Squares of spin sums for a Heisenberg magnet on a pentagon

Site i has spin sᵢ and spin vector Sᵢ (ħ = 1). Enclose the lowest eigenvalue E₀ of
  (a) H = 4S₁·S₂ + 3S₁·S₅ + S₂·S₃ + 4S₃·S₄ + 3S₄·S₅, with all spins 3/2
  (b) H = 2S₁·S₂ + 3S₁·S₅ + 3S₂·S₃ + 2S₃·S₄ + 2S₄·S₅, with all spins 5/2
  (c) H = 3S₁·S₂ − S₁·S₅ + 3S₂·S₃ + 3S₃·S₄ − S₄·S₅, with all spins 1

Bounds are rounded outwards (lower ones down, upper ones up). Percentages come from the rounded numbers as printed, and those for product states are rounded up.

(a) Each Sᵢ² is a number, so any diagonal may be added to the matrix of couplings. The diagonal (13/2, 7/2, 7/2, 7, 6) makes it positive semidefinite:
  2H + (13/2)S₁² + (7/2)S₂² + (7/2)S₃² + 7S₄² + 6S₅² = (3/2)(S₁ + S₄ + 2S₅)² + (1/14)(8S₁ + 7S₂ + 2S₃)² + (1/84)(6S₁ − 16S₃ − 21S₄)² + (1/6)S₃² + (1/4)S₄².
So E₀ ≥ −[(13/2)·(15/4) + (7/2)·(15/4) + (7/2)·(15/4) + 7·(15/4) + 6·(15/4)]/2 = −795/16 = −49.6875. Not every square can vanish:
  (S₁ + S₄ + 2S₅)² ≥ 3. With A = S₁ + S₄ and B = S₅ it equals 2(A + B)² − A² + 2B², which is least when A + B, A and B have the spins 1/2, 2 and 3/2.
  S₃² ≥ 15/4, as its spin is at least 3/2.
  S₄² ≥ 15/4, as its spin is at least 3/2.
This adds [(3/2)·3 + (1/6)·(15/4) + (1/4)·(15/4)]/2, and E₀ ≥ −1493/32 ≥ −46.6563.

For an upper bound, take coherent spins in a plane, with sites 1 to 5 at 0°, 180°, 180°, 0°, 180°. Each bond gives its coupling times sᵢsⱼ times a cosine. Leaving out any zeros, ⟨H⟩ = 9·(−1) + (27/4)·(−1) + 9/4 + 9·(−1) + (27/4)·(−1) = −117/4 = −29.25. For classical vectors of lengths sᵢ the same identity gives H ≥ −477/16, so no product state is more than 2.0% deeper.

To do better, take the state with
  S₁ + S₄ (spin 3) and S₂ + S₃ + S₅ (spin 9/2) coupled to spin 3/2 up, with scalar product −33/2 and ⟨S₁ᶻ⟩ = ⟨S₄ᶻ⟩ = −9/10, ⟨S₂ᶻ⟩ = ⟨S₃ᶻ⟩ = ⟨S₅ᶻ⟩ = 11/10
In a group of sites at its largest spin p, Sᵢ acts as sᵢ/p times the group's spin, and an inner bond gives sᵢsⱼ. The moments follow from a rule: if spins p and q are coupled to total spin S with Sᶻ = S, the first has the mean z component [S(S+1) + p(p+1) − q(q+1)]/(2S + 2). This gives ⟨H⟩ = 4·(−11/4) + 3·(−11/4) + 9/4 + 4·(−11/4) + 3·(−11/4) = −145/4 = −36.25.

Hence −46.6563 ≤ E₀ ≤ −36.25, a gap of 29% of the trial energy's depth below the spectrum's mean (at 0). Numerically (uncertified) E₀ ≈ −40.0246, so the lower bound has 64% of the slack.

(b) The diagonal (4, 4, 9/2, 3, 9/2) makes the couplings positive semidefinite:
  2H + 4S₁² + 4S₂² + (9/2)S₃² + 3S₄² + (9/2)S₅² = (1/3)(2S₃ + 3S₄ + 2S₅)² + (1/4)(4S₁ + 2S₂ + 3S₅)² + (3/4)(2S₂ + 2S₃ − S₅)² + (1/6)(S₃ + S₅)².
So E₀ ≥ −[4·(35/4) + 4·(35/4) + (9/2)·(35/4) + 3·(35/4) + (9/2)·(35/4)]/2 = −175/2 = −87.5. Also
  (2S₃ + 3S₄ + 2S₅)² ≥ 27/4. With A = S₃ + S₅ and B = S₄ it equals 6(A + B)² − 2A² + 3B², which is least when the spins are 1/2, 3 and 5/2.
  (2S₂ + 2S₃ − S₅)² ≥ 27/4. With A = S₂ + S₃ and B = S₅ it equals −2(A + B)² + 6A² + 3B², which is least when the spins are 7/2, 1 and 5/2.
This adds [(1/3)·(27/4) + (3/4)·(27/4)]/2, and E₀ ≥ −2683/32 ≥ −83.8438.

For an upper bound, take coherent spins in a plane, with sites 1 to 5 at 0°, 150°, 300°, 90°, 210°. Then ⟨H⟩ = (25/2)·(−√3/2) + (75/4)·(−√3/2) + (75/4)·(−√3/2) + (25/2)·(−√3/2) + (25/2)·(−1/2) = −25/4 − 125√3/4 ≤ −60.3765. For classical vectors the same identity gives H ≥ −125/2, so no product state is more than 3.6% deeper.

To do better, take the state with
  S₃ and S₂ + S₄ (spin 5) coupled to spin 5/2 up, with scalar product −15 and ⟨S₂ᶻ⟩ = ⟨S₄ᶻ⟩ = 15/7, ⟨S₃ᶻ⟩ = −25/14
  the singlet S₁·S₅ = −35/4
A bond between separate factors of the state gives ⟨Sᵢᶻ⟩⟨Sⱼᶻ⟩. This gives ⟨H⟩ = 3·(−35/4) + 3·(−15/2) + 2·(−15/2) = −255/4 = −63.75.

Hence −83.8438 ≤ E₀ ≤ −63.75, a gap of 32% of the trial energy's depth below the spectrum's mean (at 0). Numerically E₀ ≈ −75.9725, so the upper bound has 61% of the slack.

(c) The diagonal (3, 6, 6, 3, 1) makes the couplings positive semidefinite:
  2H + 3S₁² + 6S₂² + 6S₃² + 3S₄² + S₅² = (−S₁ − S₄ + S₅)² + (1/2)(2S₁ + 3S₂ − S₄)² + (3/2)(S₂ + 2S₃ + S₄)².
So E₀ ≥ −[3·2 + 6·2 + 6·2 + 3·2 + 2]/2 = −19. Also
  (−S₁ − S₄ + S₅)² ≥ 2. With A = S₁ + S₄ and B = S₅ it equals −(A + B)² + 2A² + 2B², which is least when the spins are 1, 0 and 1.
  (S₂ + 2S₃ + S₄)² ≥ 2. With A = S₂ + S₄ and B = S₃ it equals 2(A + B)² − A² + 2B², which is least when the spins are 0, 1 and 1.
This adds [2 + (3/2)·2]/2, and E₀ ≥ −33/2 = −16.5.

For an upper bound, take coherent spins in a plane, with sites 1 to 5 at 0°, 150°, 300°, 120°, 60°. Then ⟨H⟩ = 3·(−√3/2) − 1/2 + 3·(−√3/2) + 3·(−1) − 1/2 = −4 − 3√3 ≤ −9.1961. For classical vectors the same identity gives H ≥ −19/2, so no product state is more than 3.4% deeper.

To do better, take the state with
  S₁ + S₃ (spin 2) and S₂ + S₄ (spin 2) coupled to spin 0, with scalar product −6
  S₅ᶻ = 1
This gives ⟨H⟩ = 3·(−3/2) + 3·(−3/2) + 3·(−3/2) = −27/2 = −13.5.

Hence −16.5 ≤ E₀ ≤ −13.5, a gap of 22% of the trial energy's depth below the spectrum's mean (at 0). Numerically E₀ ≈ −14.1127, so the lower bound has 80% of the slack.